Exactly solvable pieces for the spin-1/2 Heisenberg model on a six-coordinated tetragonal net, J = (−1/2, 1, 1)

Spins 1/2 sit on an infinite six-coordinated tetragonal net. Its 3D cell has four sites (A1 to A4), and A3(1,1,0) is A3 shifted by (1,1,0) cells. Each cell's twelve bonds form three symmetry classes:
class 1, J₁ = −1/2: A1–A3(1,1,0), A2–A4(1,−1,0) (making dimers)
class 2, J₂ = 1: A1–A2, A1–A2(0,0,−1), A1–A4, A1–A4(0,0,−1), A2–A3, A2–A3(0,0,1), A3–A4, A3–A4(0,0,−1) (making one-dimensional strands)
class 3, J₃ = 1: A1–A3(0,1,0), A2–A4(1,0,0) (making dimers)
H = Σ J Sᵢ·Sⱼ counts each bond once, with ħ = 1. Bound the ground-state energy per site, e.

Decimal bounds are rounded outwards (lower ones down, upper ones up). Gaps and percentages come from the printed numbers.

Let cₖ be the mean of ⟨S·S⟩ over class k. The classes have 1/2, 2 and 1/2 bonds per site, so e = −(1/4)c₁ + 2c₂ + (1/2)c₃. An operator inequality on a small piece, averaged over its symmetry copies, constrains c₁, c₂ and c₃ in any state. Minimizing e under such constraints gives a lower bound. A piece's sites are numbered as listed, and a sum of spins shares its letter with its quantum number.

Single bonds allow −3/4 ≤ c₁, c₂, c₃ ≤ 1/4, so e ≥ −31/16, with the optimum c = (1/4, −3/4, −3/4).

Stars.
(a) On the five-arm star {A1, A2, A4, A2(0,0,−1), A3(0,1,0), A4(0,0,−1)}, K = S₂+…+S₆ and T = S₁+K give S₁·K = (1/2)T(T+1) − (1/2)K(K+1) − 3/8, with minimum −7/4 at (K, T) = (5/2, 2) (next −5/4 at (3/2, 1), then −3/4 at (1/2, 0)). Its bonds 1–2, 1–3, 1–4, 1–6 (class 2) and 1–5 (class 3) give 4c₂ + c₃ ≥ −7/4, which the last optimum's −15/4 violates.
By c₁ ≤ 1/4 and (a), e = (1/4)(−c₁) + (1/2)(4c₂ + c₃) ≥ −1/16 − 7/8 = −15/16, now at c = (1/4, −1/4, −3/4).

Complete multipartite pieces.
(b) On the complete bipartite graph of 2 + 4 sites {A1, A3, A2, A4, A2(0,0,−1), A4(0,0,−1)}, K = S₁+S₂, L = S₃+S₄+S₅+S₆ and T = K+L give K·L = (1/2)T(T+1) − (1/2)L(L+1) − (1/2)K(K+1), with minimum −3 at (K, L, T) = (1, 2, 1) (next −2 at (1, 1, 0)). Its eight bonds of class 2 give 8c₂ ≥ −3, which the last optimum's −2 satisfies.
They gain nothing, as c = (1/4, −1/4, −3/4) still satisfies the one inequality kept for these pieces.

Trial states give upper bounds.
Put A2 and A4 down and A1 and A3 up, reversing with each step along the first or second axis. Then 0 of 2, 8 of 8 and 2 of 2 bonds are antiparallel, so c = (1/4, −1/4, −1/4) and e ≤ −11/16 = −0.6875.
On each antiparallel bond, with i up and j down, now apply exp(−2iθ SˣᵢSʸⱼ), and write s = sin θ, u = cos θ. These gates commute, and a partner of spin S shortens a site's mean spin by u^(2S). Summing 2S over a site's partners gives m = 5. With g = uᵐ⁻¹, a gated bond's ⟨S·S⟩ is multiplied by gᵢgⱼ + s(gᵢ + gⱼ), and any other's by u^(2S) for each partner that its ends don't share:
  c₁ = (1/4)u¹⁰
  c₂ = −(1/4)u⁸ − (1/2)su⁴
  c₃ = −(1/4)u⁸ − (1/2)su⁴
At s = 0.2, c ≈ (0.2038, −0.3045, −0.3045) and e ≤ −0.8122.

Each row keeps the pieces above it, except in the last column. Gaps run from the exact fractions above to the −0.8122 of the gated state, relative to its magnitude.
pieces added | inequalities kept for these pieces (the strongest for each left side) | e ≥ | gap | e ≥ from these and single bonds
single bonds | 6 | −1.9375 | 139% | −1.9375
stars | 13 | −0.9375 | 15% | −0.9375
complete multipartite pieces | 1 | −0.9375 | 15% | −1.1875
The last column also rests on:
  for complete multipartite pieces, e = (1/4)(−c₁) + (1/2)c₃ + (1/4)(8c₂) ≥ −1/16 − 3/8 − 3/4 = −19/16
Of the inequalities kept in all rows together, twelve aren't printed above, as no bound in the table needs them.

So −0.9375 ≤ e ≤ −0.8122. The gated state leaves slack 0.0462 in c₁ ≤ 1/4 and 0.2275 in (a). Multiplied by 1/4 and 1/2, that is 9% and 91% of the gap of 0.1253. With e ≤ −0.8122, the inequalities above force c₁ ≥ −0.252; −0.375 ≤ c₂ ≤ −0.187; c₃ ≤ 0.001.